Stark shift of ethoxyacetylene at 10 kV/cm

Treat ethoxyacetylene (SMILES C#COCC), with the dihedral C–C–O–C near 180°, as a rigid rotor with principal axes a, b and c, ignoring nuclear spin and any torsion or inversion (whose tunnelling can average away a component of a real dipole). Its calculated dipole (B3LYP/def2-SVPD) is 1.77 D along the a axis and 1.23 D along the b axis. With no angular momentum about the field, a state is a function of the field's direction n = (x, y, z) in the frame (a, b, c). In GHz, with its rounded rotational constants, a coupling of 0.5034 per D·kV/cm and L = −i n×∇ on the unit sphere,

H = 31.26 L_x² + 2.453 L_y² + 2.342 L_z² − 8.91x − 6.19y.

Bound its lowest eigenvalue E, and how well 10 kV/cm orients the dipole. All claims are about this model, not about experiment.

Bounds, including derived ones and any figure marked "at least", are rounded outwards (lower ones down, upper ones up), and the field term's minimum is rounded down. Gaps and percentages come from the printed bounds.

The field term alone gives E ≥ −10.8492. To use the kinetic energy, take Barta's bound E ≥ min Hψ/ψ with ψ = exp(k·n). The linear part of this local energy is (4.795k_x − 8.91)x + (33.602k_y − 6.19)y, when k_z = 0, and the rest is −31.26(n×k)_x² − 2.453(n×k)_y² − 2.342(n×k)_z². Cancelling the linear part, with k ≈ (1.86, 0.184, 0), proves E ≥ −9.54. The better choice k = (1, 0.16, 0) has

Hψ/ψ ≈ −4.115x − 0.8137y − 0.06x² + 0.7494xy − 2.342y² − 3.2533z².

Add 3.254(x² + y² + z² − 1), which is zero, and complete the squares:

3.194(x + 0.1173y − 0.6442)² + 0.868(y − 0.1906)² + 0.000744z² − 4.6109.

Done in exact fractions, this gives E ≥ −4.611.

From above, k = (1.25, 0.17, 0) has |⟨n⟩| = coth 2|k| − 1/(2|k|) = 0.616602, with |k| = 1.26151, and energy (0.616602/1.26151)(2.3975·1.25² + 16.801·0.17² − 8.91·1.25 − 6.19·0.17). Hence E ≤ −3.889.

For a convergent ladder, keep the spherical harmonics up to J, and within the rest replace the field term by its minimum, about −10.8492. That lowers H and leaves only shell J + 1 coupled; higher shells lie above 2.342(J + 2)(J + 3) − 10.8492. At J = 0 the coupled levels solve E = −8.91²/[3(−6.05 − E)] − 6.19²/[3(22.75 − E)], the rest of shell 1 lies at 22.86, and the bound is the least of all these.

J | lower | Ritz (upper) | gap/|E| | time
0 | −9.1 | 0 | 232% | 7 ms
1 | −4.43 | −3.52 | 23% | 6 ms
2 | −3.928 | −3.907 | 0.54% | 5 ms
3 | −3.92173 | −3.92153 | 0.0051% | 6 ms
4 | −3.9216891 | −3.9216882 | 2.3×10⁻⁵% | 6 ms
5 | −3.9216890 | −3.9216889 | 2.5×10⁻⁶% | 8 ms

So the exponentials miss E by 18% from below and 0.83% from above, and the ladder passes them at J = 1 and J = 2. Second-order perturbation theory, −(8.91²/4.795 + 6.19²/33.602)/3 = −5.90, is too low by at least 1.9. Harmonic libration about the field, with quanta 7.129 and 16.02, gives half their sum less 10.8492, or 0.725, too high by at least 4.6. Taken alone, the dipole along a gives [−3.6572, −3.6571] and the dipole along b gives [−0.37848, −0.37847]; their sum is too low by at least 0.11.

E is concave in the field, and its slope against the relative field is −√(8.91² + 6.19²)⟨cos⟩, for the angle between dipole and field. At 9.9 and 10.1 kV/cm it is at least −3.86174 and −3.98185, against at most −3.92168 midway. So (−3.86174 + 3.92168)/0.01 ≤ √(8.91² + 6.19²)⟨cos⟩ ≤ (−3.92168 + 3.98185)/0.01, and for ethoxyacetylene ⟨cos⟩ lies in [0.5524, 0.5547]. The last Ritz state has ⟨n⟩ = (0.615, 0.086, 0), uncertified, for a dipole along (0.821, 0.571, 0). The next eigenvalue of this H, 4.795 above E without a field, lies in [5.822817, 5.822818] by the last row's matrices, which is 9.74450 to 9.74451 above it.

Gaps and ratios use the printed bounds unless stated. Intermediate decimals and uncertified values are each rounded from full precision, but the libration estimate uses the printed ones. The comparisons with E use the table's best bounds, which are tighter than the worked exponentials'.